Young-diagram inequalities for an SU(3) strip with three sites, two triangles and three pentagons per cell

For each n ∈ ℤ, the sites aₙ, bₙ and cₙ have three states (colours), P swaps two sites, and

H = Σₙ [P(aₙ, bₙ) + P(aₙ, aₙ₊₁) + P(bₙ, bₙ₊₁) + P(aₙ, bₙ₊₁) + P(bₙ, cₙ) + P(cₙ, aₙ₊₂)].

Bound the ground-state energy per cell, e, in exact rationals.

Bounds and percentage ranges are rounded outwards (lower ends down, upper ends up), but values after ≈ are rounded to the nearest. The gap and percentages come from the printed bounds.

Averaged over n, let x = ⟨P(aₙ, bₙ)⟩, y = ⟨P(aₙ, aₙ₊₁) + P(bₙ, bₙ₊₁)⟩/2, z = ⟨P(aₙ, bₙ₊₁)⟩ and u = ⟨P(bₙ, cₙ) + P(cₙ, aₙ₊₂)⟩/2, so that e = x + 2y + z + 2u. A block here is two groups of sites, with one coupling inside each and one between them. The sum P(A) of all swaps in a group equals Σ(column − row) over the boxes of its Young diagram, which has at most three rows and is written by row lengths. The swaps across are P(A; B) = P(A ∪ B) − P(A) − P(B), and α⊗β → γ gives the diagrams of A, B and A ∪ B. A block's lowest level, averaged over its images under the lattice's symmetries, is a linear inequality on the means, and a linear program combines these.

Single bonds give x ≥ −1, y ≥ −1, z ≥ −1 and u ≥ −1, so e ≥ −1 − 2 − 1 − 2 = −6. Such blocks of three gain nothing in x, y, z and u alone.

Blocks of four sites:
- P(a₁, b₂; b₁, a₂) is least for [11]⊗[2] → [211], at −2 + 1 − 1 = −2, tied with [2]⊗[11] → [211] and [2]⊗[2] → [22], so x + y ≥ −1 (the last optimum had −2).
- P(a₁, b₃; a₂, b₂) is least for [11]⊗[2] → [211], at −2 + 1 − 1 = −2, tied with [2]⊗[11] → [211] and [2]⊗[2] → [22], so y + z ≥ −1 (was −2).
Then e = (x + y) + (y + z) + 2u ≥ −1 − 1 − 2 = −4. An optimal point is x = −1/2, y = −1/2, z = −1/2, u = −1.

Blocks of five sites:
- P(a₁, b₁, a₂, c₂; b₂) is least for [22]⊗[1] → [221], at −2 − 0 = −2, tied with [31]⊗[1] → [311], so x + y + z + u ≥ −2 (was −5/2).
- P(b₁, a₂, c₂, b₃; b₂) is least for [22]⊗[1] → [221], at −2 − 0 = −2, tied with [31]⊗[1] → [311], so x + 2y + u ≥ −2 (was −5/2).
- P(a₁, b₁, c₂, b₃; b₂) is least for [22]⊗[1] → [221], at −2 − 0 = −2, tied with [31]⊗[1] → [311], so 2y + z + u ≥ −2 (was −5/2).
Then e = (2/3)(x + y + z + u) + (1/3)(x + 2y + u) + (1/3)(2y + z + u) + (2/3)u ≥ −4/3 − 2/3 − 2/3 − 2/3 = −10/3 ≈ −3.3333. An optimal point is x = −1/3, y = −1/3, z = −1/3, u = −1.

Blocks of six sites:
- P(a₁, b₁, a₂, c₂, b₃; b₂) is least for [32]⊗[1] → [321], at 0 − 2 = −2, tied with [41]⊗[1] → [411], so x + 2y + z + u ≥ −2 (was −7/3).
Then e = (x + 2y + z + u) + u ≥ −2 − 1 = −3. An optimal point is x = 0, y = 0, z = −1, u = −1.

All two-group blocks of up to six among nine consecutive sites (ordered a₁, b₁, c₁, a₂, …), with 17 unknowns, stay at −3.

From above, take products of antisymmetrized blocks. A swap is −1 inside one, and between blocks its mean is the chance of equal colours. Periods of 1, 2, 3 and 4 cells were searched.
- Single sites, repeated every three cells: give colour 1 to a₁, c₁, b₃, colour 2 to b₁, a₂, c₂ and colour 3 to b₂, a₃, c₃. Then x = 0, y = 0, z = 0 and u = 0, so e ≤ 0.
- Pairs, repeated every three cells: antisymmetrize a₁b₂ in colours {1, 2}, c₁a₃ in colours {1, 2} and b₃c₃ in colours {1, 2}; give colour 3 to b₁, a₂, c₂. Then x = (2×0 + 1/2)/3 = 1/6, y = (4×0 + 2×1/2)/6 = 1/6, z = (−1 + 2×0)/3 = −1/3 and u = (4×0 − 2×1)/6 = −1/3, so e ≤ −1/2 = −0.5.
- Up to three sites, repeated every four cells: antisymmetrize a₁a₂b₂ in a singlet, b₁c₁ in colours {1, 2}, c₂a₄ in colours {1, 3}, a₃b₃c₃ in a singlet and b₄c₄ in colours {2, 3}. Then x = (1/3 − 2×1 + 1/4)/4 = −17/48, y = (−1 + 6×1/3 + 1/4)/8 = 5/32, z = (−1 + 2×1/3 + 1/4)/4 = −1/48 and u = (−4×1 + 4×1/3)/8 = −1/3, so e ≤ −35/48 ≈ −0.7292.

Numerically, weighted clusters of 9 sites certify e ≥ −2.567 (0.7 s for the best cluster tried), and a matrix-product state of bond dimension 32 certifies e ≤ −1.837 (4 s). The gap between the rational bounds −3 and −35/48 is 2.27, about 59% of the best upper bound's depth below the infinite-temperature energy of 2. By the numerical bounds, the rational lower bound's own error is 19 to 52% of that gap.

The matrix-product state has x = −0.140, y = −0.215, z = −0.233 and u = −0.517 (uncertified).

With coupling J on the u bonds, e = x + 2y + z + 2Ju. The inequalities above give:

J | optimal x, y, z, u | e ≥
0 to 1/2 | −4/5, −1/5, −4/5, 0 | −2
1/2 to 4 | 0, 0, −1, −1 | −1 − 2J